Rydberg blockade on a 28-site patch of the kagome lattice, at detuning Δ = 0.5

28 atoms sit on a triangular grid of spacing 1 (dots are empty):
   .   1   .   2   .
 3   4   5   6   7   8
   9   .  10   .  11
12  13  14  15  16  17
   .  18   .  19   .
20  21  22  23  24  25
  26   .  27   .  28
A radius of 2.3 blockades 131 pairs. No such pair may be doubly excited. In units of half the Rabi frequency, H = −Σ σˣᵢ − Δk on the allowed configurations, where k counts excited atoms and Δ = 0.5. Bound the lowest energy E₀.

Bounds, including those on Hψ/ψ, ⟨k⟩ and the cliques' levels, are rounded outwards (lower ones down, upper ones up). Widths come from the printed bounds.

Keeping the blockade only inside the cliques {1,2,5,6,10}, {3,4,9,12,13}, {7,8,11,16,17}, {14,15}, {18,20,21,22,26}, {19,23,24,27,28}, {25} enlarges the space, which can only lower the energy. Each clique is then a superatom whose drive grows as √size, with lowest level −(0.5 + √(0.25 + 4×5))/2 = −2.5, −(0.5 + √(0.25 + 4×2))/2 > −1.687 and −(0.5 + √(0.25 + 4×1))/2 > −1.281, so E₀ ≥ −5×2.5 − 1.687 − 1.281 = −15.468.

Off-diagonal elements are ≤ 0, so E₀ ≥ min Hψ/ψ for any ψ > 0 (Barta). The N(k) configurations with k excitations leave at most F(k) atoms free to be excited. Take ψ = 0.52ᵏ. Then Hψ/ψ (last column) is lowest for an excited set that leaves the most free:
k | N | such a set | its free atoms | F | −k/0.52 − 0.5k − 0.52F ≥
0 | 1 | {} | {1…28} | 28 | −14.56
1 | 28 | {26} | {1…17,19,23,24,25,28} | 22 | −13.87
2 | 247 | {26,28} | {1…17} | 17 | −13.69
3 | 835 | {20,25,27} | {1…11,14,15} | 13 | −14.03
4 | 1020 | {3,20,25,27} | {2,6,7,8,10,11,14,15} | 8 | −13.86
5 | 339 | {3,14,20,25,27} | {2,7,8,11} | 4 | −14.2
6 | 21 | {1,7,14,20,25,27} | {} | 0 | −14.54
So this ψ gives E₀ ≥ −14.56. From above, ψ = 0.45ᵏ weights the rows by N×0.2025ᵏ ≈ 1, 5.67, 10.1, 6.93, 1.72, 0.115, 0.00145. The unrounded weights give ⟨k⟩ ≥ 2.119, so E₀ ≤ −(0.5 + 2/0.45)⟨k⟩ ≤ −10.47.

Now let ψ be any function of k. Barta gives E₀ ≥ −13.94 if every ratio r(k) = ψ(k+1)/ψ(k) has F(k)r(k) ≤ 13.94 − 0.5k − k/r(k−1). Rounding each down:
  r(0) = 13.94/28 → 0.49785
  r(1) = (13.94 − 0.5 − 1/0.49785)/22 → 0.5196
  r(2) = (13.94 − 1 − 2/0.5196)/17 → 0.53475
  r(3) = (13.94 − 1.5 − 3/0.53475)/13 → 0.52537
  r(4) = (13.94 − 2 − 4/0.52537)/8 → 0.54078
  r(5) = (13.94 − 2.5 − 5/0.54078)/4 → 0.54852
and finally 13.94 − 3 − 6/0.54852 ≈ 0.0015 ≥ 0. This is a tridiagonal eigenproblem with squared off-diagonals (k+1)F(k) = 28, 44, 51, 52, 40, 24. Rayleigh's upper bound replaces F(k) by its mean (k+1)N(k+1)/N(k), giving 28, 2²×247/28 ≈ 35.3, 3²×835/247 ≈ 30.4, 4²×1020/835 ≈ 19.5, 5²×339/1020 ≈ 8.31, 6²×21/339 ≈ 2.23.

Or each excited atom brings its own factor:
atoms | neighbours | factor | true occupation ≈
26, 28 | 26: {18,20,21,22,27} | 0.65 | 0.18
3, 8 | 3: {1,4,5,9,12,13} | 0.57 | 0.16
20, 25 | 20: {12,13,18,21,22,26} | 0.65 | 0.18
1, 2 | 1: {2…6,9,10} | 0.57 | 0.12
12, 17 | 12: {3,4,9,13,14,18,20,21} | 0.48 | 0.09
27 | 27: {18,19,21,22,23,24,26,28} | 0.65 | 0.12
4, 7 | 4: {1,3,5,6,9,10,12,13,14} | 0.43 | 0.06
9, 11 | 9: {1,3,4,5,10,12,13,14,18} | 0.43 | 0.07
21, 24 | 21: {12,13,14,18,20,22,23,26,27} | 0.39 | 0.05
5, 6 | 5: {1,2,3,4,6,7,9,10,13,14,15} | 0.39 | 0.04
22, 23 | 22: {13,14,15,18,19,20,21,23,24,26,27} | 0.39 | 0.04
13, 16 | 13: {3,4,5,9,10,12,14,15,18,20,21,22} | 0.43 | 0.03
18, 19 | 18: {9,10,12,13,14,15,19…23,26,27} | 0.32 | 0.02
10 | 10: {1,2,4,5,6,7,9,11,13,14,15,16,18,19} | 0.41 | 0.04
14, 15 | 14: {4,5,6,9,10,12,13,15,16,18,19,21,22,23} | 0.53 | 0.07
Of the 2491 configurations, none is worse than the first of these three:
  {3,11,14,20,25,27} excited, none free: −3 − 1/0.57 − 1/0.43 − 1/0.53 − 3/0.65 ≥ −13.583
  {3,7,14,20,25,27} excited, none free: −3 − 1/0.57 − 1/0.43 − 1/0.53 − 3/0.65 ≥ −13.583
  {1,11,14,20,25,27} excited, none free: −3 − 1/0.57 − 1/0.43 − 1/0.53 − 3/0.65 ≥ −13.583
So E₀ ≥ −13.583, against −14.56 with one factor.

Barta's and Rayleigh's bounds, each optimized separately, with parameters counted after symmetry and widths relative to the 7.8675 that driving provably gains below −3:
  ψ(k), from the two tridiagonal eigenvalues (6 parameters): [−13.9399, −10.5316], 43%
  a factor per excited atom (15 parameters): [−13.5499, −10.7709], 35%
  × a function of k (20 parameters): [−12.2622, −10.7967], 19%
  × a factor per free atom (35 parameters, 0.1 s): [−11.2212, −10.8608], 4.6%
  × pair factors at distance 2 in the blockade graph (113 parameters, 2 s): [−11.0376, −10.8639], 2.2%
  eigenvector (all 2491 configurations): [−10.8676, −10.8675]

Eigenvectors also give E₀ ≥ −10.2978 at Δ = 0.25 and −11.4892 at 0.75. By concavity in Δ, the ground state's ⟨k⟩ lies between 4(10.8675 − 10.2978) = 2.2788 and 4(11.4892 − 10.8675) = 2.4868.